An electron and a repulsive charge in a hard sphere with a field gradient and a magnetic field

In atomic units and without spin, H = ½(p + A)² + 1/r − 20(2z² − x² − y²), with A = 2(−y, x, 0), in the continuum ball r < 1, with ψ = 0 at its wall. Enclose E, the lowest level with L_z = −1 and even parity in z. Levels are counted within that sector.

Bounds are rounded outwards (lower ones and floors down, upper ones up). Gaps come from the printed numbers.

Split off U = −20(2z² − x² − y²) + 2(x² + y²), which is at least −40 in the ball. The rest, including 2L_z, separates, and local energies bound its first levels:
level | orbital | at least | with U = −40
1 | 2p | 9.92 | −30.08
2 | 4f | 23.92 | −16.08
3 | 3p | 30.17 | −9.83
4 | 6h | 43.15 | 3.15
5 | 5f | 54.11 | 14.11
6 | 4p | 60.11 | 20.11
7 | 8k | 67.26 | 27.26

Try f = r(1 − r)Y(1, −1), where Y(ℓ, m) are normalized spherical harmonics with Condon–Shortley signs.
  (2z² − x² − y²)Y(1, −1) = r²[−(2/5)Y(1, −1) + (6√14/35)Y(3, −1)], and ⟨r²⟩ = 5/12.
  (x² + y²)Y(1, −1) = r²[(4/5)Y(1, −1) − (2√14/35)Y(3, −1)], and ⟨r²⟩ = 5/12.
With ⟨½p²⟩ = 21/2 and ⟨1/r⟩ = 7/4, E ≤ 10.5 + 1.75 − 2 + 10/3 + 2/3 ≤ 14.25, and the variance is 79.26. Temple's bound E ≥ ⟨H⟩ − variance/(ρ − ⟨H⟩) needs a floor ρ under level 2 but above ⟨H⟩, and −16.08 is too low.

To raise it, replace U by sU − 40(1 − s), so that every level rises with s. A floor ρ for one level then stays valid at larger s. There, each negative root of (H − ρ)v = μ(H − ρ)²v in a basis gives a floor ρ + 1/μ for one of the levels below (Lehmann). With 56 polynomials, and each s chosen beforehand from their Ritz values:
s | floor used | new floors, from level 1 | seconds, given the matrices
0.15 | 27.26 for level 7 | −23.58, −10.65, −3.30, 8.43, 19.65, 26.65 | 0.003
0.3 | 26.65 for level 6 | −17.21, −5.32, 3.26, 13.65, 25.14 | 0.003
0.6 | 25.14 for level 5 | −4.99, 5.23, 16.38, 23.98 | 0.003
0.75 | 23.98 for level 4 | 0.78, 10.55, 22.88 | 0.002
1 | 22.88 for level 3 | 9.77, 19.62 | 0.002
With ρ = 19.62 as the floor for level 2, the single function f gives about 14.250 − 79.26/5.37, so E ≥ −1. Four orthogonal functions, each normalized, do better:
function | row of H | row of H² | coefficient
r(1 − r)Y(1, −1) | 14.250, −6.105, 0, 0 | 282.32, −253.61, −104.47, 54.76 | 15
r³(1 − r)Y(3, −1) | −6.105, 22.875, 9.999, −8.970 | −253.61, 1010.22, 1894.16, −680.56 | 9
r³(1 − r)(r − 3/4)Y(3, −1) | 0, 9.999, 63.325, −4.668 | −104.47, 1894.16, 8054.82, −814.56 | −2
r⁵(1 − r)Y(5, −1) | 0, −8.970, −4.668, 46.260 | 54.76, −680.56, −814.56, 3995.12 | 1
That mixture has ⟨H⟩ ≈ 3207.583/311 ≈ 10.314, ⟨H²⟩ ≈ 43818.92/311 ≈ 140.90 and variance 34.5, so 6.6 ≤ E ≤ 10.4.

Lehmann's lower bound is Temple's for the best mixture. Here it and Ritz's upper bound use polynomials in r, x, y and z that vanish at the wall, and Δ ≈ 9.85 is the distance to level 2.
degree | functions | Lehmann from 19.62 | Ritz | gap/Δ | seconds, given the matrices
2 | 1 | −1 | 15 | 1.6 | 0.002
3 | 2 | 8.2 | 13.6 | 0.55 | 0.005
4 | 4 | 8.8 | 11.0 | 0.22 | 0.004
5 | 6 | 9.74 | 10.48 | 0.075 | 0.003
6 | 9 | 9.75 | 9.97 | 0.022 | 0.003
8 | 16 | 9.769 | 9.785 | 0.0016 | 0.003
10 | 25 | 9.77042 | 9.77126 | 8.5e-5 | 0.004
12 | 36 | 9.770777 | 9.770869 | 9.3e-6 | 0.004
15 | 56 | 9.77086286 | 9.77086304 | 1.8e-8 | 0.004
The first floor, −16.08, is below E itself.

The best function has ⟨2z² − x² − y²⟩ ≈ 0.306 (f has −0.167) and ⟨x² + y²⟩ ≈ 0.196 (f has 0.333), and its largest weights are 0.6533 on Y(1, −1), 0.3177 on Y(3, −1), 0.0280 on Y(5, −1), 9.0e-4 on Y(7, −1) and 1.4e-5 on Y(9, −1) (uncertified).

Scaling the applied fields:
factor | steps in s | level 2's floor before | after | lower | upper
0.1 | 1 | 21.72 | 25.31 | 12.0175 | 12.0176
0.3 | 2 | 13.32 | 23.98 | 12.0746 | 12.0747
0.7 | 3 | −3.48 | 21.27 | 11.3930 | 11.3931
1 | 5 | −16.08 | 19.62 | 9.7708 | 9.7709
1.3 | 5 | −28.68 | 18.46 | 7.0078 | 7.0079